Casimir bounds for spins 1/2 on a 3×5 grid

All 15 sites have spin s = 1/2. H = Σ J Sᵢ·Sⱼ over 22 bonds:
J = 1 on 1–2, 1–6, 2–3, 2–7, 3–4, 3–8, 4–9, 6–7, 7–12, 8–13, 9–10, 9–14, 10–15, 12–13, 13–14, 14–15
J = −1 on 4–5, 5–10, 6–11, 7–8, 8–9, 11–12
Bound E₀, the lowest of its 32,768 energies, by splitting H into solvable pieces.

Bounds are rounded outwards (lower ones down, upper ones up). Gaps, the slack and its shares come from the printed numbers.

If H is a sum of pieces, E₀ is at least the sum of their lowest eigenvalues. S(A) sums the spins on the sites A, so S(A)² = Σ s(s+1) + 2Σ Sᵢ·Sⱼ. Two such spins of sizes a and b, coupled to c (written a ⊗ b → c), have S(A)·S(B) = [c(c+1) − a(a+1) − b(b+1)]/2. Images are under (1 15)(2 14)(3 13)(4 12)(5 11)(6 10)(7 9).

Minimizing each bond, E₀ ≥ −16×(1/2)×(1/2 + 1) − 6×(1/2)×(1/2) = −13.5. That would need S₂·S(1,3,7) = −3×0.75 = −2.25, below its minimum −1.25.

A star is a site with some of its neighbours. A linear program shares the couplings among stars:
  S₃·S(2,4,8) ≥ −(1/2)×(3/2 + 1) = −1.25; likewise S₁₃·S(8,12,14)
  S₇·S(2,6,12) ≥ −(1/2)×(3/2 + 1) = −1.25; likewise S₉·S(4,10,14)
  S₁·S(2,6) ≥ −(1/2)×(1 + 1) = −1; likewise S₁₅·S(10,14)
  −S₄·S₅ ≥ −(1/2)×(1/2) = −0.25; likewise S₁₁·S₁₂
  −S₅·S₁₀ ≥ −(1/2)×(1/2) = −0.25; likewise S₆·S₁₁
  −S₇·S₈ ≥ −(1/2)×(1/2) = −0.25; likewise S₈·S₉
So E₀ ≥ −2×1.25 − 2×1.25 − 2×1 − 2×0.25 − 2×0.25 − 2×0.25 = −8.5. Bicliques such as S(1,7)·S(2,6) gain nothing.

Any state's mean energy bounds E₀ from above. A collinear state with 2, 4, 5, 6, 10, 11, 12, 14 down frustrates 3–8, 8–13 and gives −20×0.25 + 2×0.25 = −4.5. In a coupled state Sᵢ acts as gᵢS(A) (projection theorem), with g = 1 at first. Joining A to B adds the energy K times the product S(A)·S(B), where K = Σ J gᵢgⱼ over the bonds between them:
  Align S(2,6,11) to 3/2: g = 1/3, inner bonds −1×0.25 = −0.25.
  Align S(3,13) to 1: g = 1/2.
  Align S(5,10,14) to 3/2: g = 1/3, inner bonds −1×0.25 = −0.25.
  S(5,10,14) with S₁₅, 3/2 ⊗ 1/2 → 1: product (2 − 3.75 − 0.75)/2 = −1.25, K = 2×1×(1/3) = 2/3, energy −5/6; g scales by (3.75 − 1.25)/2 = 5/4 and −1/4.
  S₁ with S(2,6,11), 1/2 ⊗ 3/2 → 1: product (2 − 0.75 − 3.75)/2 = −1.25, K = 2×1×(1/3) = 2/3, energy −5/6; g scales by (0.75 − 1.25)/2 = −1/4 and 5/4.
  S₄ with S(5,10,14,15), 1/2 ⊗ 1 → 3/2: product (3.75 − 0.75 − 2)/2 = 0.5, K = −1×(5/12) = −5/12, energy −5/24; g scales by (0.75 + 0.5)/3.75 = 1/3 and 2/3.
  S(1,2,6,11) with S₁₂, 1 ⊗ 1/2 → 3/2: product (3.75 − 2 − 0.75)/2 = 0.5, K = −1×(5/12) = −5/12, energy −5/24; g scales by (2 + 0.5)/3.75 = 2/3 and 1/3.
  S(1,2,6,11,12) with S₇, 3/2 ⊗ 1/2 → 1: product (2 − 3.75 − 0.75)/2 = −1.25, K = 2×1×(5/18) + 1×(1/3) = 8/9, energy −10/9; g scales by (3.75 − 1.25)/2 = 5/4 and −1/4.
  S(4,5,10,14,15) with S₉, 3/2 ⊗ 1/2 → 1: product (2 − 3.75 − 0.75)/2 = −1.25, K = 1×(1/3) + 2×1×(5/18) = 8/9, energy −10/9; g scales by (3.75 − 1.25)/2 = 5/4 and −1/4.
  S(1,2,6,7,11,12) with S(4,5,9,10,14,15), 1 ⊗ 1 → 2: product (6 − 2 − 2)/2 = 1, K = 0, energy 0; g scales by 1/2 and 1/2.
  S(3,13) with S₈, 1 ⊗ 1/2 → 1/2: product (0.75 − 2 − 0.75)/2 = −1, K = 2×1×(1/2) = 1, energy −1; g scales by (2 − 1)/0.75 = 4/3 and −1/3.
  S(1,2,4,5,6,7,9,10,11,12,14,15) with S(3,8,13), 2 ⊗ 1/2 → 3/2: product (3.75 − 6 − 0.75)/2 = −1.5, K = 2×1×(25/144)×(2/3) + 2×1×(5/24)×(2/3) − 2×1×(−1/3)×(−1/8) = 23/54, energy −23/36.
So E₀ ≤ −2×0.25 − 2×5/6 − 2×5/24 − 2×10/9 − 1 − 23/36 = −58/9, with S = 3/2.

method | certified E₀ | relative gap to −7.0550
22 bonds | ≥ −13.5000 | 91%
+ 69 stars | ≥ −8.5000 | 20%
+ 8 bicliques | ≥ −8.5000 | 20%
+ mixtures of S(A)², S(B)², S(A)·S(B) on pairs, ≤ 6 connected sites, stars or bicliques (0.7 s) | ≥ −8.0119 | 14%
SDP, ⟨O†O⟩ ≥ 0 for O linear in the spins (56 moments, <0.1 s) | ≥ −14.1438 | 100%
SDP, O quadratic (2135 moments, 5 s) | ≥ −7.1619 | 1.5%
collinear | ≤ −4.5000 | 36%
coupled | ≤ −6.4444 | 8.7%
matrix-product state (70 multiplets kept, S = 3/2, 0.9 s) | ≤ −7.0550 | 0

Uncertified ⟨Sᵢ·Sⱼ⟩, averaged over images, in the matrix-product state (coupled state in brackets): −0.459 (−0.417) on 1–2, −0.466 (−0.417) on 1–6, −0.253 (−0.174) on 2–3, −0.380 (−0.347) on 2–7, −0.363 (−0.208) on 3–4, −0.427 (−0.500) on 3–8, 0.224 (0.208) on 4–5, −0.343 (−0.417) on 4–9, 0.202 (0.250) on 5–10, −0.416 (−0.347) on 6–7, −0.006 (−0.063) on 7–8. The last split's slack, −7.055 + 8.5 = 1.445, divides among its pieces by how far their means in that state (from unrounded correlations) exceed their minima:
piece | mean | minimum | share with images
−S₇·S₈ | 0.006 | −0.25 | 35%
S₃·S(2,4,8) | −1.043 | −1.25 | 29%
S₇·S(2,6,12) | −1.14 | −1.25 | 15%
S₁·S(2,6) | −0.925 | −1 | 10%
−S₅·S₁₀ | −0.202 | −0.25 | 7%
−S₄·S₅ | −0.224 | −0.25 | 4%